Two protons and five neutrons in the 0g9/2 shell with a hexadecapole force: bounds on the lowest I = 35/2, T = 3/2 level

Two protons and five neutrons occupy one j = 9/2 orbit, a finite basis of 20 states. In MeV,
H = −n₀ − 0.6 n₁ − 0.02 n₂ + 0.4 n₃ + 0.41 n₄ + 0.02 n₅ − 0.38 n₆ − 0.26 n₇ + 0.43 n₈ − 0.13 n₉,
where n_J counts the pairs of angular momentum J = 0, …, 9 (isospin 1 for even J, 0 for odd). The pair energies are those of a pure hexadecapole–hexadecapole attraction, rounded. Bound E, the lowest of the four levels with total spin I = 35/2 and isospin T = 3/2.

Bounds are rounded outwards (lower ones down, upper ones up), and the certificate's collected terms down. Gaps and percentages come from the printed numbers.

⟨H⟩ depends only on the mean n_J ≥ 0, so minimizing it under any conditions that every state obeys bounds E from below. There are 7·6/2 = 21 pairs, so E ≥ 21·(−1) = −21. Written as a sum over pairs, T² fixes Y = n₀ + n₂ + n₄ + n₆ + n₈ at T(T + 1)/2 + 3·7·5/8 = 15. Likewise I² fixes X = 2 n₁ + 6 n₂ + 12 n₃ + 20 n₄ + 30 n₅ + 42 n₆ + 56 n₇ + 72 n₈ + 90 n₉ at I(I + 1) + 7·5·j(j + 1) = 1295/4 + 3465/4 = 1190. These sum rules give −5.94, at n₆ = 43/3, n₈ = 2/3 and n₉ = 6.

The square of the rank-k multipole operator (k = 2, …, 9) can't be negative. Recoupled into pairs, it is G_k = 7 + 2 Σ R_k(J) n_J ≥ 0, with R_k(J) = −10(−1)^J{9/2 9/2 J; 9/2 9/2 k} (a 6j symbol). The isovector one (k ≥ 1) is G′_k = 21 + 2 (Σ_(J even) − 3 Σ_(J odd)) R_k(J) n_J ≥ 0. The SO(5) quasi-spin Casimir gives n₀ = [(7 − v)(19 − v)/4 + t(t + 1) − 15/4]/10 at seniority v and reduced isospin t. State counting allows (v, t) = (5, 1/2) and (7, 3/2), with n₀ = 2/5 and 0, so n₀ ≤ 2/5.

Of these 18 inequalities the minimum violates five. Each step imposes the violated one that raises the bound most. Only the closest runners-up are named, and bounds come from the unrounded minima.
1. G′₁ = 21 − (198 n₀ − 570 n₁ + 174 n₂ − 450 n₃ + 118 n₄ − 234 n₅ + 30 n₆ + 78 n₇ − 90 n₈ + 486 n₉)/99 is −12.2 there. Imposing G′₁ ≥ 0 gives E ≥ −4.31, at n₁ ≈ 0.857, n₆ ≈ 11.82, n₈ ≈ 3.18 and n₉ ≈ 5.14. In its place, G′₂ (which was −13) would give −4.48, G₇ (which was −1.3) would give −5.18 and G₆ (which was −5.2) would give −5.24.
2. G₆ = 7 + (858 n₀ + 130 n₁ − 416 n₂ − 160 n₃ + 328 n₄ + 104 n₅ − 365 n₆ + 247 n₇ − 75 n₈ + 9 n₉)/429 is −3.2 there. Imposing G₆ ≥ 0 gives E ≥ −3.89, at n₀ ≈ 0.594, n₆ ≈ 10.39, n₇ = 71/32, n₈ ≈ 4.01 and n₉ = 121/32. In its place, G′₂ (which was −13) would give −4.21.
3. Imposing n₀ ≤ 2/5 gives E ≥ −3.55, at n₀ = 2/5, n₆ ≈ 10.23, n₇ = 2.776, n₈ ≈ 4.37 and n₉ = 3.224. In its place, G₂ (which was −1.4) would give −3.89.
4. G₂ = 7 + (66 n₀ + 58 n₁ + 43 n₂ + 23 n₃ + n₄ − 19 n₅ − 32 n₆ − 32 n₇ − 12 n₈ + 36 n₉)/33 is −2.88 there. Imposing G₂ ≥ 0 gives E ≥ −3.36, at n₀ = 2/5, n₁ ≈ 0.238, n₄ ≈ 0.479, n₆ ≈ 10.03, n₇ ≈ 1.60, n₈ ≈ 4.09 and n₉ ≈ 4.16.
Now all 18 hold. For a certificate, subtract the conditions with rounded multipliers, collect terms, and give all 21 pairs the lowest coefficient:
H ≥ H − 0.02384 G′₁ − 0.5928 G₆ − 2.087 (2/5 − n₀) − 0.09175 G₂ − 0.8657 (Y − 15) − 0.01083 (X − 1190)
≥ 19.7459 − 1.1002 n₀ − 1.0999 n₁ − 0.4535 n₂ + 0.3188 n₃ − 1.1000 n₄ − 0.4522 n₅ − 1.1001 n₆ − 1.1001 n₇ − 1.1002 n₈ − 1.1002 n₉
≥ 19.7459 − 21·1.1002 ≥ −3.36.
Leaving out one group at a time, the linear program falls to −4.21 without the even-rank G_k, to −3.89 without seniority and to −3.45 without the G′_k, and can spare the odd-rank G_k.

Trial states in this sector bound E from above. One of greatest G₂, with n_J ≈ 0.29, 0.32, 1.04, 0.12, 1.92, 0.71, 3.73, 1.42, 8.02, 3.43, gives E ≤ 1.57. The best I = 35/2, T = 3/2 vector in 9 determinants (20 ms), with n_J ≈ 0.11, 0.26, 0.84, 0.23, 1.72, 0.65, 4.69, 1.67, 7.64, 3.19, gives E ≤ 1.19. The best vector's excess of 4.55 MeV over −3.36 comes from the certificate's terms (multiplier times value in the unrounded state), led by 0.5928·3.56 for G₆ (46%), 2.087·0.294 for (2/5 − n₀) (13%), 0.6467·0.839 for n₂ (12%), 0.648·0.653 for n₅ (9%) and 1.419·0.230 for n₃ (7%).

For O of the form a†a†a† (T1) or a†a†a (T2), the three-body terms of O†O + OO† ≥ 0 cancel, which leaves 49 matrix conditions on the n_J, of size ≤ 10. Step 4 violates 13, above all T2 at rank 5/2 and isospin 1/2. That one implies 77 n₀ − 23 n₁ + 12 n₂ − 30 n₃ + 54 n₄ + 102 n₅ − 29 n₆ + 70 n₇ + n₈ − 24 n₉ ≥ 0, where step 4 has −223, and this cut alone gives −1.67. With all 49, a minimum (uncertified) has n_J ≈ 0.40, 0.17, 0.59, 0.00, 1.08, 0.34, 6.58, 2.16, 6.36, 3.33.
conditions | E ≥ | gap | time
sum rules | −5.94 | 499% | <1 ms
linear program | −3.36 | 318% | 3 ms
+ T1 | −3.26 | 311% | 30 ms
+ T2 | −0.83 | 141% | 90 ms
Gaps to the upper bound are shares of the 1.43 MeV spread of the pair energies. So −0.83 ≤ E ≤ 1.19 MeV, with the lower bound from the T2 row, whose own certificate isn't printed.

For 7 nucleons and I = 35/2, each isospin has its own value of Y, and so its own two lower bounds and upper bound:
T | levels | linear program | + T1, T2 | E ≤
1/2 | 9 | −4.32 | −2.26 | −0.22
3/2 | 4 | −3.36 | −0.83 | 1.19
The best trial state has T = 1/2, but these figures don't exclude T = 3/2 as the lowest.